Quantum free energy of a well with a radial sextic term at T = 1

With ħ and Boltzmann's constant 1, H = (p_x² + p_y²)/2 + V on the whole plane, and V = −x² + (1/2)y² + (1/4)(x² + y²)³. Bound F = −T ln Z, where Z = tr e^(−H/T).

Bounds are rounded outwards (lower ones down, upper ones up), and the gaps between them come from the printed numbers, unless stated otherwise.

Expanded, V = (1/4)x⁶ + (3/4)x⁴y² + (3/4)x²y⁴ + (1/4)y⁶ − x² + (1/2)y².

Take a Gaussian state centred at 0 with covariances [3/7, 0; 0, 2/7] in position and [6/5, 0; 0, 7/5] in momentum. By Wick, ⟨x⁶⟩ = 405/343, ⟨x⁴y²⟩ = 54/343, ⟨x²y⁴⟩ = 36/343, ⟨y⁶⟩ = 120/343, ⟨x²⟩ = 3/7 and ⟨y²⟩ = 2/7, so ⟨H⟩ = 13/10 + 405/1372 + 81/686 + 27/343 + 30/343 − 3/7 + 1/7 = 10933/6860. The covariances' product has eigenvalues (n + ½)² = 2/5, 18/35, and those Bose occupations give the entropy S = Σ[(n + 1)ln(n + 1) − n ln n] ≈ 0.9794. Any state has ⟨H⟩ − TS ≥ F (Gibbs–Bogoliubov), so F ≤ 0.6144.

Oscillator states |n,m⟩ of frequencies 5/3 and 7/3 have ⟨H⟩ ≈ 0.135000n³ + 0.173571n²m + 0.123980nm² + 0.0491983m³ + 0.289286n² + 0.297551nm + 0.135787m² + 0.652109n + 1.62812m + 1.01968, whose lowest values are 1.020, 2.096, 2.833, 4.504, 4.561, 5.213. By Peierls's inequality their Boltzmann factors sum to at most Z, so all those with n, m ≤ 17 together give F ≤ 0.5611.

From below, V = (47/100)x² + (197/100)y² − 343/250 + P with P = ((1/4)x² + (1/4)y² + 7/10)(x² + y² − 7/5)² ≥ 0. Dropping P lowers every level, and leaves a harmonic well with floor −343/250 and ω² = 47/50, 197/50. The floor plus Σ T ln(2 sinh(ω/2T)), about −1.3720 + 0.0079 + 0.8447, gives F ≥ −0.5194.

Golden–Thompson, tr e^(A+B) ≤ tr e^A e^B, puts F above its classical value: Z ≤ (T/2π) ∫e^(−V/T). The first factor is 0.159155, and interval arithmetic puts the integral at most 6.4194, so F ≥ −0.0215.

Jensen's inequality for paths about their centroid (Feynman–Hibbs) smears V with variance 1/(12T) = 1/12 into (1/4)x⁶ + (3/4)x⁴y² + (3/4)x²y⁴ + (1/4)y⁶ + (3/8)x⁴ + (3/4)x²y² + (3/8)y⁴ − (7/8)x² + (5/8)y² − 5/144. The same formula then bounds Z from below, with an integral of at least 4.13417, so F ≤ 0.4186.

Another split, picked for its gap in a larger basis, is V = (22/3)x² + (53/6)y² − 500/27 + P with P = ((1/4)x² + (1/4)y² + 5/3)(x² + y² − 10/3)². Now keep P, and let Π project on the harmonic well's states of few quanta. The levels of ΠHΠ bound F from above. Replacing P by the smaller PΠ(ΠPΠ)⁻¹ΠP (Bazley–Fox) bounds it from below, and changes only finitely many harmonic levels, so the rest sum exactly. Gaps are relative to the estimated mean energy above V's minimum, Δ ≈ 2.30.
quanta | states | F ≥ | F ≤ | gap/Δ | time
1 | 3 | −7.727 | 1.715 | 411% | <0.01 s
2 | 6 | −4.298 | 1.000 | 230% | <0.01 s
4 | 15 | 0.079 | 0.520 | 19% | <0.01 s
6 | 28 | 0.370 | 0.384 | 0.61% | <0.01 s
8 | 45 | 0.3735 | 0.3767 | 0.14% | 0.01 s
12 | 91 | 0.374290 | 0.374380 | 0.0039% | 0.03 s
16 | 153 | 0.3743126 | 0.3743169 | 0.00019% | 0.07 s
22 | 276 | 0.3743137 | 0.3743138 | 4.3×10⁻⁶% | 0.2 s
With 28 states the first levels lie in [0.862, 0.865], [1.89, 1.93], [2.71, 2.74], [3.77, 3.80], [4.12, 4.15], [5.08, 5.10]. With the first split, 45 states would leave an unrounded gap of 4.1% of Δ. That split's harmonic bound beats the first row's lower bound.

These are the bounds on F over a range of temperatures, with each simple method's parameters chosen anew.
T | harmonic: F ≥ | classical: F ≥ | 276 states | Gaussian: F ≤ | Peierls: F ≤ | Hibbs: F ≤
2 | −2.496 | −1.537 | [−1.240, −1.239] | −0.795 | −0.963 | −1.224
1 | −0.520 | −0.022 | [0.374, 0.375] | 0.615 | 0.562 | 0.419
1/2 | 0.060 | 0.247 | [0.791, 0.792] | 0.934 | 0.925 | 0.922
1/4 | 0.205 | 0.101 | [0.859, 0.860] | 0.971 | 0.969 | 1.316